Squares of differential operators for a quartic dispersion

(a) On the line, with p = −i d/dx, let H = p⁴ + px²p + 3p² + (1/2)x⁴ + 4x². Enclose E₀, the infimum of ⟨H⟩.
(b) As in (a), with H = p⁴ + px²p + 3p² + x⁴ + 4x².
(c) As in (a), with H = p⁴ + px²p + 3p² + 3x⁴ + 4x².

Bounds are rounded outwards (lower ones down, upper ones up). Gaps and percentages come from the rounded numbers as printed.

(a) H is real, so take ψ real. Products are reduced by parts: ∫fψψ′ = −½∫f′ψ², ∫fψ′ψ″ = −½∫f′ψ′² and ∫fψψ″ = ∫(½f″ψ² − fψ′²).

The squares
  ‖ψ″ − (1/2)x²ψ + ψ‖² = ⟨p⁴ + px²p − 2p² + (1/4)x⁴ − x²⟩
  (1/4)‖x²ψ‖² = ⟨(1/4)x⁴⟩
  5‖ψ′ + xψ‖² = ⟨5p² + 5x² − 5⟩
add up to ⟨H − 5⟩, so E₀ ≥ 5.

Mixing xψ′ into the squares does better:
  ‖ψ″ + (11/16)x²ψ + (3/2)xψ′ + (15/16)ψ‖² = ⟨p⁴ + (7/8)px²p − (27/8)p² + (121/256)x⁴ − (231/128)x² + 217/256⟩
  (7/256)‖x²ψ + (8/7)xψ′ − (5/7)ψ‖² = ⟨(1/28)px²p + (7/256)x⁴ − (17/128)x² + 65/1792⟩
  (5/56)‖xψ′ + (3/5)ψ‖² = ⟨(5/56)px²p − 3/140⟩
  (51/8)‖ψ′ + (49/51)xψ‖² = ⟨(51/8)p² + (2401/408)x² − 49/8⟩
  (43/816)‖xψ‖² = ⟨(43/816)x²⟩
These add up to ⟨H − 421/80⟩, so E₀ ≥ 421/80 > 5.262.

The state e^(−x²/2) has ⟨p⁴⟩ = 3/4, ⟨px²p⟩ = 3/4, ⟨p²⟩ = 1/2, ⟨x⁴⟩ = 3/4 and ⟨x²⟩ = 1/2, so E₀ ≤ 3/4 + 3/4 + 3/2 + 3/8 + 2 = 43/8 = 5.375.

So 5.262 ≤ E₀ ≤ 5.375, a gap of 2.3% of the height above the least value of H's Weyl symbol (4.87). Numerically (uncertified) E₀ ≈ 5.3670. On the same scale the lower bounds 5.000 and 5.262 miss it by 7.5% and 2.2%, and the upper by 0.16%.

(b) The squares
  ‖ψ″ − (1/2)x²ψ + (2/3)ψ‖² = ⟨p⁴ + px²p − (4/3)p² + (1/4)x⁴ − (2/3)x² − 5/9⟩
  (3/4)‖x²ψ − (4/9)ψ‖² = ⟨(3/4)x⁴ − (2/3)x² + 4/27⟩
  (13/3)‖ψ′ + (14/13)xψ‖² = ⟨(13/3)p² + (196/39)x² − 14/3⟩
  (4/13)‖xψ‖² = ⟨(4/13)x²⟩
add up to ⟨H − 137/27⟩, so E₀ ≥ 137/27 > 5.074.

Mixing xψ′ into the squares does better:
  ‖ψ″ + x²ψ + (43/25)xψ′ + (23/25)ψ‖² = ⟨p⁴ + (599/625)px²p − (89/25)p² + x⁴ − (83/25)x² + 158/125⟩
  (26/625)‖xψ′ + (11/26)ψ‖² = ⟨(26/625)px²p − 33/3250⟩
  (164/25)‖ψ′ + (173/164)xψ‖² = ⟨(164/25)p² + (29929/4100)x² − 173/25⟩
  (83/4100)‖xψ‖² = ⟨(83/4100)x²⟩
These add up to ⟨H − 3683/650⟩, so E₀ ≥ 3683/650 > 5.666.

The state e^(−x²/2) has ⟨p⁴⟩ = 3/4, ⟨px²p⟩ = 3/4, ⟨p²⟩ = 1/2, ⟨x⁴⟩ = 3/4 and ⟨x²⟩ = 1/2, so E₀ ≤ 3/4 + 3/4 + 3/2 + 3/4 + 2 = 23/4 = 5.75.

So 5.666 ≤ E₀ ≤ 5.750, a gap of 1.6% of the height above the least value of H's Weyl symbol (5.22). Numerically (uncertified) E₀ ≈ 5.7211. On the same scale the lower bounds 5.074 and 5.666 miss it by 12% and 1.1%, and the upper by 0.55%.

(c) The squares
  ‖ψ″ − (1/2)x²ψ + ψ‖² = ⟨p⁴ + px²p − 2p² + (1/4)x⁴ − x²⟩
  (11/4)‖x²ψ − (14/33)ψ‖² = ⟨(11/4)x⁴ − (7/3)x² + 49/99⟩
  5‖ψ′ + (6/5)xψ‖² = ⟨5p² + (36/5)x² − 6⟩
  (2/15)‖xψ‖² = ⟨(2/15)x²⟩
add up to ⟨H − 545/99⟩, so E₀ ≥ 545/99 > 5.50.

Mixing xψ′ into the squares does better:
  ‖ψ″ + (69/40)x²ψ + (21/10)xψ′ + (41/40)ψ‖² = ⟨p⁴ + (24/25)px²p − (83/20)p² + (4761/1600)x⁴ − (1173/160)x² + 3757/1600⟩
  (39/1600)‖x²ψ + (44/39)xψ′ − (23/13)ψ‖² = ⟨(121/3900)px²p + (39/1600)x⁴ − (27/160)x² + 2599/20800⟩
  (7/780)‖xψ′ + (33/14)ψ‖² = ⟨(7/780)px²p + 209/7280⟩
  (143/20)‖ψ′ + (181/143)xψ‖² = ⟨(143/20)p² + (32761/2860)x² − 181/20⟩
  (129/2860)‖xψ‖² = ⟨(129/2860)x²⟩
These add up to ⟨H − 3667/560⟩, so E₀ ≥ 3667/560 > 6.54.

The state e^(−2x²/3) has ⟨p⁴⟩ = 4/3, ⟨px²p⟩ = 3/4, ⟨p²⟩ = 2/3, ⟨x⁴⟩ = 27/64 and ⟨x²⟩ = 3/8, so E₀ ≤ 4/3 + 3/4 + 2 + 81/64 + 3/2 = 1315/192 < 6.85.

So 6.54 ≤ E₀ ≤ 6.85, a gap of 4.9% of the height above the least value of H's Weyl symbol (6.27). Numerically (uncertified) E₀ ≈ 6.769. On the same scale the lower bounds 5.50 and 6.54 miss it by 20% and 3.7%, and the upper by 1.3%.